BHe⁶⁺ at a bond length of 2, lowest δ state: bounding the mean distance from the nucleus of charge 5 from both sides by a moment bootstrap

An electron moves around two fixed nuclei on the z axis: A, of charge 5, at z = −1, and B, of charge 2, at z = 1. The boron nucleus is A, not B. The electron's distances are a from A and b from B. E is the lowest level with angular momentum 2 about the z axis. In atomic units, without the constant Coulomb energy between A and B,
  H = −∇²/2 + V, with V = −5/a − 2/b.
Take it as known from a trial state that E ≤ −2.19386. The trial state's other means are not bounds, however. The task is to bound the mean distance from the nucleus of charge 5 in the exact state, without a basis set.

The configurations are |a − b| ≤ 2 ≤ a + b. Let c = (a² + b² − 4)/(2ab), the cosine of the angle between the directions to A and B. The lowest state is unique and has no nodes beyond those that its symmetry forces, so it is χ times a function of a and b, where χ = (x + iy)². As ∇²χ = 0, ∇²(χf) = χΔf, where Δf = ∇²f + 2∇χ·∇f/χ. Then
  |∇a|² = 1, |∇b|² = 1, ∇a·∇b = c, Δa = 6/a, Δb = 6/b.
The quantity to bound is the mean of O = a. In the trial state, which comes from a large variational calculation, this mean is about 1.909 (computed).

Let ψ be the lowest state, ⟨X⟩ the mean of X with weight |ψ|², and g = ∇ ln(ψ/χ). For any function f, ⟨f(H − E)⟩ = 0, which after integrating by parts reads
  ⟨f|g|²/2 + f(V − E) − Δf/4⟩ = 0.
For any vector field Y, integrating by parts gives
  ⟨Y·g + div Y/2⟩ = 0,
where div includes the weight |χ|², so that div(h∇v) = ∇h·∇v + hΔv. Here Y and ∇f must stay bounded near the charges, have no jumps, and grow at most like a power, so that no boundary term is left. The bootstrap keeps a few of these identities, forgets that they come from a wave function, and allows any probability distribution of the configuration and of g that satisfies them. The bound is the most extreme mean of any allowed distribution. An identity that this distribution already satisfies can't improve it alone. One that it violates may not either, if other distributions tie with it. To prove a bound, add the identities with multipliers, so that f and Y become sums. Completing the square in g gives
  ⟨f(V − E) − Δf/4 + div Y/2 − |Y|²/(2f)⟩ ≤ 0, provided that f ≥ 0.
As f ≥ 0, this stays true with E raised to −2.19386. Call the function in these brackets U. Then if O + U ≥ C everywhere, ⟨O⟩ ≥ C, and if O − U ≤ C everywhere, ⟨O⟩ ≤ C. “Proved” means that this was verified rigorously for all configurations by Bernstein subdivision. Proved bounds are rounded outwards. Limits are for ε → 0⁺, and a vanishing probability can still add to a mean that is large there. The distributions are rounded, so they meet even the kept identities only to within about 3% of their terms.

Each round scans a list of 28 simple identities (27 for the upper bound) for single additions, taking each f with its matching Y. It also looks for groups, by adding all the identities up to some degree and, if they gain, dropping the least useful in turn. It sets aside additions that gain too little, are numerically doubtful, or would bring more than 6 new identities or 14 in all. Of the rest it keeps the one with the largest estimate of ln(old gap/new gap)/(n + 1), even if another has a better bound. Here n is the number of identities added, and the gap is to the trial state's mean of O. Any other additions shown are picked afterwards, and only if their bounds are worse and don't nearly tie. The tests on the distributions also come afterwards, and play no part in the choice.

First the lower bound. Start with (1), (2) and (3):
  (1) f = 1: ⟨|g|²⟩/2 − 5⟨1/a⟩ − 2⟨1/b⟩ − E = 0.
  (2) Y = ∇a: ⟨∇a·g⟩ + 3⟨1/a⟩ = 0.
  (3) Y = ∇b: ⟨∇b·g⟩ + 3⟨1/b⟩ = 0.
With f = 0.3 and Y = 0.8∇a + 0.2∇b, ⟨O⟩ ≥ 0.88 is proved.
The allowed distribution with the smallest ⟨O⟩ is about this one (computed), which no wave function has:
  probability 1 at a = 0.89, b = 2.89 (on the axis, on the side of A), with g = −2.67∇a − 0.67∇b
  probability 0.77ε at a = 2 + ε, b = ε (at B), with g = −2.67∇a − 0.67∇b

Round 1. Some of the candidate identities, tested on this distribution with E = −2.19386:
  (4) f = b: ⟨b|g|²⟩/2 − 3⟨1/b⟩/2 − 2 − 5⟨b/a⟩ − E⟨b⟩ = 0.
    Here the left side is 16.1 − 1.7 − 2.0 − 16.2 + 6.3 ≈ 2.5.
  (5) f = a²: ⟨a²|g|²⟩/2 − 7/2 − 2⟨a²/b⟩ − 5⟨a⟩ − E⟨a²⟩ = 0.
    Here the left side is 4.42 − 3.50 − 6.71 − 4.45 + 1.74 ≈ −8.50.
  (6) Y = a²∇a: ⟨a²∇a·g⟩ + 4⟨a⟩ = 0.
    Here the left side is −2.65 + 3.56 ≈ 0.91.
  (7) Y = a²∇b: ⟨a²∇b·g⟩ + 3⟨a²/b⟩ + ⟨ac⟩ = 0.
    Here the left side is −2.6 + 10.1 + 0.9 ≈ 8.4.
  (8) f = a: ⟨a|g|²⟩/2 − 3⟨1/a⟩/2 − 5 − 2⟨a/b⟩ − E⟨a⟩ = 0.
    Here the left side is 4.96 − 1.69 − 5.00 − 3.70 + 1.95 ≈ −3.48.
  (9) Y = a∇a: ⟨a∇a·g⟩ + 7/2 = 0.
    Here the left side is −2.97 + 3.50 ≈ 0.53.
  (10) Y = a∇b: ⟨a∇b·g⟩ + 3⟨a/b⟩ + ⟨c⟩/2 = 0.
    Here the left side is −2.97 + 5.54 + 0.50 ≈ 3.07.
  (11) f = ab: ⟨ab|g|²⟩/2 − 3⟨a/b⟩/2 − 3⟨b/a⟩/2 − 2⟨a⟩ − 5⟨b⟩ − ⟨c⟩/2 − E⟨ab⟩ = 0.
    Here the left side is 14.3 − 2.8 − 4.9 − 1.8 − 14.5 − 0.5 + 5.6 ≈ −4.6.
  (12) Y = ab∇a: ⟨ab∇a·g⟩ + 7⟨b⟩/2 + ⟨ac⟩/2 = 0.
    Here the left side is −8.6 + 10.1 + 0.4 ≈ 1.9.
  (13) Y = ab∇b: ⟨ab∇b·g⟩ + 7⟨a⟩/2 + ⟨bc⟩/2 = 0.
    Here the left side is −8.59 + 3.12 + 1.45 ≈ −4.02.
  (14) Y = b∇a: ⟨b∇a·g⟩ + 3⟨b/a⟩ + ⟨c⟩/2 = 0.
    Here the left side is −9.65 + 9.74 + 0.50 ≈ 0.59.
Adding identities to those kept so far would give (computed):
  (5), (6) and (7): ⟨O⟩ ≥ 1.23
  (8), (9) and (10): ⟨O⟩ ≥ 1.28
  (11), (12) and (13): ⟨O⟩ ≥ 1.36
  (4) and (14): ⟨O⟩ ≥ 1.64
Keep (4) and (14). Leaving one of them out would give, for example (computed):
  (4) alone: ⟨O⟩ ≥ 0.98
With f = 2.28 + 1.74b and Y = (1.73 + 4b)∇a + 2.9∇b, ⟨O⟩ ≥ 1.62 is proved.
The allowed distribution with the smallest ⟨O⟩ is about this one (computed), which no wave function has:
  probability 0.736 at a = 1.35, b = 2.05 (on the side of A), with g = −1.7∇a − 0.5∇b
  probability 0.19 at a = 2.2, b = 4.2 (on the axis, on the side of A), with g = −1.93∇a − 0.3∇b
  probability 0.074 at a = 3.1, b = 1.1 (on the axis, on the side of B), with g = −1.46∇a − 0.691∇b

Round 2. Some of the candidate identities, tested on this distribution with E = −2.19386:
  (10) as above.
    Here the left side is −2.54 + 2.38 + 0.27 ≈ 0.11.
  (11) as above.
    Here the left side is 8.8 − 1.2 − 2.3 − 3.3 − 11.9 − 0.3 + 8.9 ≈ −1.3.
  (12) as above.
    Here the left side is −8.29 + 8.36 + 0.51 ≈ 0.58.
  (13) as above.
    Here the left side is −6.74 + 5.74 + 0.72 ≈ −0.28.
  (8) as above.
    Here the left side is 3.44 − 0.98 − 5.00 − 1.59 + 3.60 ≈ −0.53.
  (9) as above.
    Here the left side is −3.30 + 3.50 ≈ 0.20.
Adding identities to those kept so far would give (computed):
  (10): ⟨O⟩ ≥ 1.655
  (11), (12) and (13): ⟨O⟩ ≥ 1.702
  (8) and (9): ⟨O⟩ ≥ 1.726
Keep (8) and (9). Leaving one of them out would give, for example (computed):
  (8) alone: ⟨O⟩ ≥ 1.684
  (9) alone: ⟨O⟩ ≥ 1.659
With f = 2.77 − 0.56a + 1.222b and Y = (3.4 − 0.8a + 2.6b)∇a + 2.1∇b, ⟨O⟩ ≥ 1.721 is proved.
The allowed distribution with the smallest ⟨O⟩ is about this one (computed), which no wave function has:
  probability 0.584 at a = 1.7, b = 1.94 (on the side of A), with g = −1.69∇a − 0.5∇b
  probability 0.39 at a = 1.29, b = 2.71 (on the side of A), with g = −1.76∇a − 0.39∇b
  probability 0.026 at a = 3.4, b = 1.4 (on the axis, on the side of B), with g = −1.68∇a − 0.815∇b
  probability 0.14ε at a = 1/ε + 2, b = 1/ε (far away, on the axis, on the side of B), with g = −2.72∇a

Round 3. Some of the candidate identities, tested on this distribution with E = −2.19386:
  (15) f = b²: ⟨b²|g|²⟩/2 − 7/2 − 5⟨b²/a⟩ − 2⟨b⟩ − E⟨b²⟩ = 0.
    Here the left side tends to +∞.
  (16) Y = b²∇a: ⟨b²∇a·g⟩ + 3⟨b²/a⟩ + ⟨bc⟩ = 0.
    Here the left side tends to −∞.
  (17) Y = b²∇b: ⟨b²∇b·g⟩ + 4⟨b⟩ = 0.
    Here the left side tends to −∞.
  (10) as above.
    Here the left side is −2.60 + 2.28 + 0.27 ≈ −0.05.
  (11) as above.
    Here the left side tends to +∞.
  (12) as above.
    Here the left side tends to −∞.
  (13) as above.
    Here the left side tends to −∞.
  (5) as above.
    Here the left side tends to +∞.
  (6) as above.
    Here the left side tends to −∞.
  (7) as above.
    Here the left side tends to −∞.
Adding identities to those kept so far would give (computed):
  (15), (16) and (17): ⟨O⟩ ≥ 1.793
  (10): no gain (meaning under about 1% of what is left to gain)
  (11), (12) and (13): ⟨O⟩ ≥ 1.826
  (5), (6) and (7): ⟨O⟩ ≥ 1.821
Keep (11), (12) and (13). Leaving one of them out would give, for example (computed):
  (11) and (12) alone: ⟨O⟩ ≥ 1.774
  (11) and (13) alone: ⟨O⟩ ≥ 1.823
With f = 6.001 − 1.579a + 1.16b + 0.04ab and Y = (7.35 − 2.4a + 2.9b + 0.02ab)∇a + (3 − 0.09ab)∇b, ⟨O⟩ ≥ 1.822 is proved.
The allowed distribution with the smallest ⟨O⟩ is about this one (computed), which no wave function has:
  probability 0.611 at a = 2.07, b = 2.9 (on the side of A), with g = −1.72∇a − 0.39∇b
  probability 0.28 at a = 1.5, b = 1.34 (on the side of B), with g = −1.46∇a − 0.535∇b
  probability 0.092 at a = 0.67, b = 2.67 (on the axis, on the side of A), with g = −1.67∇a − 0.35∇b
  probability 0.017 at a = 4.7, b = 2.7 (on the axis, on the side of B), with g = −1.87∇a − 0.837∇b

Round 4. Some of the candidate identities, tested on this distribution with E = −2.19386:
  (6) as above.
    Here the left side is −7.27 + 7.31 ≈ 0.04.
  (10) as above.
    Here the left side is −2.64 + 2.41 + 0.28 ≈ 0.05.
  (17) as above.
    Here the left side is −10.3 + 9.8 ≈ −0.5.
  (18) Y = b∇b: ⟨b∇b·g⟩ + 7/2 = 0.
    Here the left side is −3.73 + 3.50 ≈ −0.23.
Adding identities to those kept so far would give (computed):
  (6): no gain
  (10): ⟨O⟩ ≥ 1.838
  (17): ⟨O⟩ ≥ 1.835
  (18): ⟨O⟩ ≥ 1.857
Keep (18). With f = 9.074 − 1.95a + 0.87b + 0.06ab and Y = (11.73 − 3a + 2.7b + 0.003ab)∇a + (4.06 − 0.3b − 0.05ab)∇b, ⟨O⟩ ≥ 1.855 is proved.

Now the upper bound. Start with (1), (2) and (3).
No bound is found with these alone, so the search first adds (8).
With f = 0.4 + 0.46a and Y = 1.1∇a + ∇b, ⟨O⟩ ≤ 3.03 is proved.

Round 1. Adding identities to those kept so far would give (computed):
  (5), (6) and (7): ⟨O⟩ ≤ 2.22
  (10): ⟨O⟩ ≤ 2.42
  (9): no gain
  (4), (10) and (14): ⟨O⟩ ≤ 2.05
Keep (4), (10) and (14). Leaving one of them out would give, for example (computed):
  (4) and (14) alone: ⟨O⟩ ≤ 2.22
  (4) and (10) alone: ⟨O⟩ ≤ 2.24
With f = 0.56 + 0.63a + 0.96b and Y = (0.9 + 2b)∇a + (0.9 + 0.7a)∇b, ⟨O⟩ ≤ 2.061 is proved.
The allowed distribution with the largest ⟨O⟩ is about this one (computed), which no wave function has:
  probability 0.55 at a = 1.44, b = 1.81 (on the side of A), with g = −1.41∇a − 0.595∇b
  probability 0.27 at a = 1.93, b = 3.93 (on the axis, on the side of A), with g = −1.58∇a − 0.41∇b
  probability 0.18 at a = 4.1, b = 2.1 (on the axis, on the side of B), with g = −0.989∇a − 0.731∇b

Round 2. Some of the candidate identities, tested on this distribution with E = −2.19386:
  (19) f = a³: ⟨a³|g|²⟩/2 − 6⟨a⟩ − 2⟨a³/b⟩ − 5⟨a²⟩ − E⟨a³⟩ = 0.
    Here the left side is 24.5 − 12.3 − 14.6 − 25.9 + 35.1 ≈ 6.8.
  (20) Y = a³∇a: ⟨a³∇a·g⟩ + 9⟨a²⟩/2 = 0.
    Here the left side is −27.8 + 23.3 ≈ −4.5.
  (5) as above.
    Here the left side is 8.1 − 3.5 − 4.7 − 10.3 + 11.3 ≈ 0.9.
  (6) as above.
    Here the left side is −8.99 + 8.20 ≈ −0.79.
  (7) as above.
    Here the left side is −8.30 + 6.98 + 1.46 ≈ 0.14.
  (9) as above.
    Here the left side is −3.55 + 3.50 ≈ −0.05.
  (21) Y = a³∇b: ⟨a³∇b·g⟩ + 3⟨a³/b⟩ + 3⟨a²c⟩/2 = 0.
    Here the left side is −26.8 + 21.9 + 6.5 ≈ 1.6.
  (15) as above.
    Here the left side is 11.9 − 3.5 − 18.0 − 4.9 + 14.8 ≈ 0.3.
  (16) as above.
    Here the left side is −12.5 + 10.8 + 1.7 ≈ 0.0.
  (17) as above.
    Here the left side is −11.4 + 9.7 ≈ −1.7.
Adding identities to those kept so far would give (computed):
  (5), (6) and (7): ⟨O⟩ ≤ 1.978
  (9): ⟨O⟩ ≤ 2.044
  (19), (20) and (21): ⟨O⟩ ≤ 1.965
  (15), (16) and (17): ⟨O⟩ ≤ 2.020
Keep (19), (20) and (21). Leaving one of them out would give, for example (computed):
  (19) and (20) alone: ⟨O⟩ ≤ 2.032
  (19) and (21) alone: ⟨O⟩ ≤ 1.970
With f = 2.239 + 0.372a + 0.84b + 0.0382a³ and Y = (4.01 + 1.4b + 0.03a³)∇a + (0.7 + 0.85a + 0.05a³)∇b, ⟨O⟩ ≤ 1.967 is proved.
The allowed distribution with the largest ⟨O⟩ is about this one (computed), which no wave function has:
  probability 0.467 at a = 2.4, b = 2.04 (on the side of B), with g = −1.35∇a − 0.639∇b
  probability 0.27 at a = 1.12, b = 1.8 (on the side of A), with g = −1.56∇a − 0.41∇b
  probability 0.2 at a = 2.35, b = 4.35 (on the axis, on the side of A), with g = −1.44∇a − 0.461∇b
  probability 0.055 at a = 0.9, b = 2.9 (on the axis, on the side of A), with g = −1.61∇a − 0.3∇b
  probability 0.008 at a = 3.8, b = 1.8 (on the axis, on the side of B), with g = −1.13∇a − 0.919∇b
  probability 0.72ε³ at a = 1/ε, b = 1/ε + 2 (far away, on the axis, on the side of A), with g = −0.785∇a − 1.31∇b

Round 3. Some of the candidate identities, tested on this distribution with E = −2.19386:
  (11) as above.
    Here the left side is 8.6 − 1.3 − 2.1 − 3.9 − 12.4 − 0.3 + 11.1 ≈ −0.3.
  (12) as above.
    Here the left side is −9.12 + 8.69 + 0.63 ≈ 0.20.
  (13) as above.
    Here the left side is −7.93 + 6.91 + 0.84 ≈ −0.18.
  (5) as above.
    Here the left side is 7.19 − 3.50 − 3.68 − 9.87 + 9.42 ≈ −0.44.
  (6) as above.
    Here the left side is −7.64 + 7.89 ≈ 0.25.
  (7) as above.
    Here the left side is −6.54 + 5.52 + 1.26 ≈ 0.24.
Adding identities to those kept so far would give (computed):
  (11), (12) and (13): ⟨O⟩ ≤ 1.925
  (13): ⟨O⟩ ≤ 1.959
  (5), (6) and (7): ⟨O⟩ ≤ 1.959
Keep (11), (12) and (13). Leaving one of them out would give, for example (computed):
  (11) and (13) alone: ⟨O⟩ ≤ 1.945
  (11) and (12) alone: ⟨O⟩ ≤ 1.955
With f = 2.117 + 0.7715a − 0.26b + 0.256ab + 0.0196a³ and Y = (4 − 0.3b + 0.7ab + 0.009a³)∇a + (0.128 + 1.2a − 0.16ab + 0.032a³)∇b, ⟨O⟩ ≤ 1.9258 is proved.
One more round was tried, but did not end in a better proved bound.

Together, 1.855 ≤ ⟨O⟩ ≤ 1.9258.